Rydberg blockade on a 30-site patch of the maple-leaf lattice, at detuning Δ = −1

30 atoms sit on a triangular grid of spacing 1 (dots are empty):
   .   1   2   .   3   .
 .   .   4   5   6   7   .
   8   9  10  11  12   .
13  14  15   .  16  17  18
   .  19  20  21  22  23
 .  24  25  26  27   .   .
   .  28   .  29  30   .
A radius of 1.3 blockades 60 pairs. No such pair may be doubly excited. In units of half the Rabi frequency, H = −Σ σˣᵢ − Δk on the allowed configurations, where k counts excited atoms and Δ = −1. Bound the lowest energy E₀.

Bounds, including those on Hψ/ψ, ⟨k⟩ and the cliques' levels, are rounded outwards (lower ones down, upper ones up). Widths come from the printed bounds.

Keeping the blockade only inside the cliques {1,2,4}, {3,6,7}, {5}, {8,13,14}, {9,10,15}, {11,12,16}, {17,22,23}, {18}, {19}, {20,21,26}, {24,25,28}, {27,29,30} enlarges the space, which can only lower the energy. Each clique is then a superatom whose drive grows as √size, with lowest level −(−1 + √(1 + 4×3))/2 > −1.303 and −(−1 + √(1 + 4×1))/2 > −0.619, so E₀ ≥ −9×1.303 − 3×0.619 = −13.584.

Off-diagonal elements are ≤ 0, so E₀ ≥ min Hψ/ψ for any ψ > 0 (Barta). The N(k) configurations with k excitations leave at most F(k) atoms free to be excited. Take ψ = 0.46ᵏ. Then Hψ/ψ (last column) is lowest for an excited set that leaves the most free:
k | N | such a set | its free atoms | F | −k/0.46 + k − 0.46F ≥
0 | 1 | {} | {1…30} | 30 | −13.8
1 | 30 | {1} | {3,5…30} | 27 | −13.6
2 | 375 | {1,3} | {5,8…30} | 24 | −13.39
3 | 2554 | {1,3,5} | {8,9,12…30} | 21 | −13.19
4 | 10,413 | {1,3,5,12} | {8,9,13,14,15,18…30} | 18 | −12.98
5 | 26,304 | {1,3,5,9,13} | {12,16…30} | 16 | −13.23
6 | 41,183 | {1,3,5,9,12,13} | {18…30} | 13 | −13.03
7 | 38,838 | {1,3,5,9,12,13,18} | {19,20,21,22,24…30} | 11 | −13.28
8 | 20,736 | {1,3,5,9,12,13,18,22} | {19,20,24,25,26,28,29,30} | 8 | −13.08
9 | 5646 | {1,3,5,9,12,13,18,19,28} | {21,22,26,27,29,30} | 6 | −13.33
10 | 705 | {1,3,5,9,12,13,18,19,22,28} | {26,29,30} | 3 | −13.12
11 | 42 | {1,3,5,9,12,13,18,19,22,26,28} | {30} | 1 | −13.38
12 | 1 | {1,3,5,9,12,13,18,19,22,26,28,30} | {} | 0 | −14.09
So this ψ gives E₀ ≥ −14.09. From above, ψ = 0.4ᵏ weights the rows by N×0.16ᵏ, mostly k = 0 (2.8%), k = 1 (13.2%), k = 2 (26.5%), k = 3 (28.9%), k = 4 (18.8%), k = 5 (7.6%) and k = 6 (1.9%). The unrounded weights give ⟨k⟩ ≥ 2.7979, so E₀ ≤ −(−1 + 2/0.4)⟨k⟩ ≤ −11.19.

Now let ψ be any function of k. Barta gives E₀ ≥ −13.19 if every ratio r(k) = ψ(k+1)/ψ(k) has F(k)r(k) ≤ 13.19 + k − k/r(k−1). Rounding each down:
  r(0) = 13.19/30 → 0.4396
  r(1) = (13.19 + 1 − 1/0.4396)/27 → 0.4413
  r(2) = (13.19 + 2 − 2/0.4413)/24 → 0.444
  r(3) = (13.19 + 3 − 3/0.444)/21 → 0.4492
  r(4) = (13.19 + 4 − 4/0.4492)/18 → 0.4602
  r(5) = (13.19 + 5 − 5/0.4602)/16 → 0.4578
  r(6) = (13.19 + 6 − 6/0.4578)/13 → 0.4679
  r(7) = (13.19 + 7 − 7/0.4679)/11 → 0.4754
  r(8) = (13.19 + 8 − 8/0.4754)/8 → 0.5452
  r(9) = (13.19 + 9 − 9/0.5452)/6 → 0.947
  r(10) = (13.19 + 10 − 10/0.947)/3 → 4.2101
  r(11) = (13.19 + 11 − 11/4.2101)/1 → 21.5772
and finally 13.19 + 12 − 12/21.5772 ≈ 25 ≥ 0. This is a tridiagonal eigenproblem with squared off-diagonals (k+1)F(k) = 30, 54, 72, 84, 90, 96, 91, 88, 72, 60, 33, 12. Rayleigh's upper bound replaces F(k) by its mean (k+1)N(k+1)/N(k), giving 30, 2²×375/30 ≈ 50.0, 3²×2554/375 ≈ 61.3, 4²×10413/2554 ≈ 65.2, 5²×26304/10413 ≈ 63.2, 6²×41183/26304 ≈ 56.4, 7²×38838/41183 ≈ 46.2, 8²×20736/38838 ≈ 34.2, 9²×5646/20736 ≈ 22.1, 10²×705/5646 ≈ 12.5, 11²×42/705 ≈ 7.21, 12²×1/42 ≈ 3.43.

Or each excited atom brings its own factor:
atoms | neighbours | factor | true occupation ≈
1, 3, 13, 18, 28, 30 | 1: {2,4} | 0.48 | 0.16
2, 7, 8, 23, 24, 29 | 2: {1,4,5} | 0.41 | 0.11
4, 6, 14, 17, 25, 27 | 4: {1,2,5,9,10} | 0.41 | 0.06
5, 9, 12, 19, 22, 26 | 5: {2,4,6,10,11} | 0.48 | 0.08
10, 11, 15, 16, 20, 21 | 10: {4,5,9,11,15} | 0.41 | 0.08
Of the 146,828 configurations, none is worse than the first of these three:
  none excited, all free: −12×0.48 − 18×0.41 ≥ −13.140
  {1,3,5,9,12,13,18,19,22,26,28,30} excited, none free: 12 − 12/0.48 ≥ −13.000
  {1,3,5,9,12,13,18,20,22,24,29} excited, none free: 11 − 8/0.48 − 3/0.41 ≥ −12.984
So E₀ ≥ −13.140, against −14.09 with one factor.

Barta's and Rayleigh's bounds, each optimized separately, with parameters counted after symmetry and widths relative to the 11.3344 that driving provably gains:
  ψ(k), from the two tridiagonal eigenvalues (12 parameters): [−13.1813, −11.1996], 17%
  a factor per excited atom (5 parameters, 0.2 s): [−13.0791, −11.3163], 16%
  × a function of k (16 parameters, 0.8 s): [−12.3453, −11.3184], 9.1%
  × a factor per free atom (20 parameters, 1 s): [−11.4517, −11.3340], 1.0%
  × pair factors at distance 2 in the blockade graph (33 parameters, 5 s): [−11.3923, −11.3341], 0.51%
  eigenvector (all 146,828 configurations, 0.8 s): [−11.3345, −11.3344]

Eigenvectors also give E₀ ≥ −10.6524 at Δ = −1.25 and −12.0838 at −0.75. By concavity in Δ, the ground state's ⟨k⟩ lies between 4(11.3344 − 10.6524) = 2.728 and 4(12.0838 − 11.3344) = 2.9976.